Ground state of 20 particles with the Yukawa repulsion exp(−r)/r on a spherical cap

20 identical classical particles lie on the part z ≥ 1/2 of the sphere ρ² + z² = 1 (ρ is the distance from the z axis). Each of the 190 pairs adds v = exp(−r)/r, with r the straight-line distance. Enclose the lowest energy E₀ over all configurations.

Bounds are rounded outwards (lower ones down, upper ones up). Gaps come from the printed bounds.

The tangent in r² at r = 1.26 gives v ≥ 0.47951 − 0.16024r² (rounded outwards). All points lie in a ball of squared radius 0.75, so Σ_pairs r² ≤ 300, and E₀ ≥ 43.0. A regular 20-gon at ρ = 0.86 has the distances 0.269, 0.532, 0.781, 1.011, 1.216, 1.392, 1.533, 1.636, 1.699, 1.72. Unrounded, they give v = 2.840, 1.106, 0.5865, 0.3599, 0.2437, 0.1787, 0.1409, 0.1191, 0.1077, 0.1041, so E₀ ≤ 114.7.

The best of 600 numerical descents (point group C1), with its particles grouped by place on the meridian, and with distances and energies from the unrounded positions:
particles | ρ | z | azimuths φ (°) | nearest r | Σv within
1 | 0.001 | 1 | 104 | 0.54 | 0
5 | 0.521 | 0.854 | 67 139 211 283 355 | 0.5 to 0.51 | 6.3073
14 | 0.866 | 0.5 | 0 26 51 77 103 128 154 180 205 232 257 283 309 334 | 0.38 to 0.39 | 44.7016
Pairs between rows add 5.3854 (1 with 2), 5.1503 (1 with 3), 33.2175 (2 with 3). The total, verified and rounded up, gives E₀ ≤ 94.763.

Let K(x, x′) = Σ_m K_m(s, s′) cos m(φ − φ′), s being the place on the meridian. If each K_m is a positive semidefinite form in a few functions of s, then Σ_ij K, with i = j included, is a sum of squares. Subtracting it and sharing the one-body terms among the pairs gives E₀ ≥ 190 min [v − 2K(x, x′) + W(x) + W(x′)] with W = −K(x, x)/19. With functions adapted to the trial configuration above, a semidefinite program picks K at sampled positions, and the minimum is then bounded rigorously on small cells that cover all positions. Its dual, the relaxed optimum, is a pair distribution that no configuration need have. The table gives its (uncertified) particle count and mean z in zones cut midway between the rows above. Gaps are relative to 20a|v′(a)| = 49.4, with a = 0.382 the median nearest distance.
functions for m = 0, 1, … | relaxed optimum | lower bound | gap | seconds
4 2 1 1 | 0.76 at 0.97, 1.24 at 0.93, 18 at 0.5 | 73.3 | 43% | 6.1
4 3 2 2 1 1 1 | 0.02 at 0.99, 4.09 at 0.9, 15.89 at 0.5 | 88.42 | 13% | 6.7
6 4 4 3 3 2 2 1 1 1 | 0.06 at 1, 5 at 0.89, 14.94 at 0.5 | 93.76 | 2.0% | 8.6
8 6 6 5 5 4 4 3 3 2 2 1 1 1 | 0.69 at 1, 5.03 at 0.87, 14.28 at 0.5 | 94.729 | 0.069% | 12
10 9 8 7 7 6 6 6 5 5 4 4 3 3 2 2 1 1 1 1 | 0.79 at 1, 5.01 at 0.86, 14.2 at 0.5 | 94.739 | 0.049% | 16

A harmonic costs nothing on a thin ring where its own sum vanishes. On the trial's largest row, the unrounded angles give Σ_ij cos m(φ − φ′) = 6×10⁻⁷, 0, 2×10⁻⁹, 0.0001, 0.02, 1×10⁻⁷, 0, 5×10⁻⁷, 0.07, 0.0005, 2×10⁻⁸, 0, 0.0001, 195.67 for m = 1 to 14. Of the best kernel's gap of 0.024 (with shares from unrounded values), 25% is the trial's Σ_ij K, led by m = 5 (11%), m = 0 (7%) and m = 9 (6%). Passing from sampled positions to whole cells loses 51%, and the rest is pairs above the minimum.

The number n of particles with z > cos(π/12) ≈ 0.966 is 1 in the trial and 0.79 in the best kernel's relaxed optimum. Once n is fixed, pairs with two, one or no particles there can have separate minima. For n = 1 a new kernel gives 19 × 0.514672 + 171 × 0.496857 ≥ 94.741. One more kernel is made for n = 0 and one for n = 2 to 20 together (61 s in all), and each n takes the best bound from any kernel, the earlier ones included:
n | E, at least
0 | 94.753
1 | 94.741
2 | 95.184
3 | 95.646
4 to 20 | 96.082
Bounds above 94.763 rule out all but n = 0 and 1 for a ground state. In all, 94.741 ≤ E₀ ≤ 94.763, a gap of 0.045% against the tangent's 105%.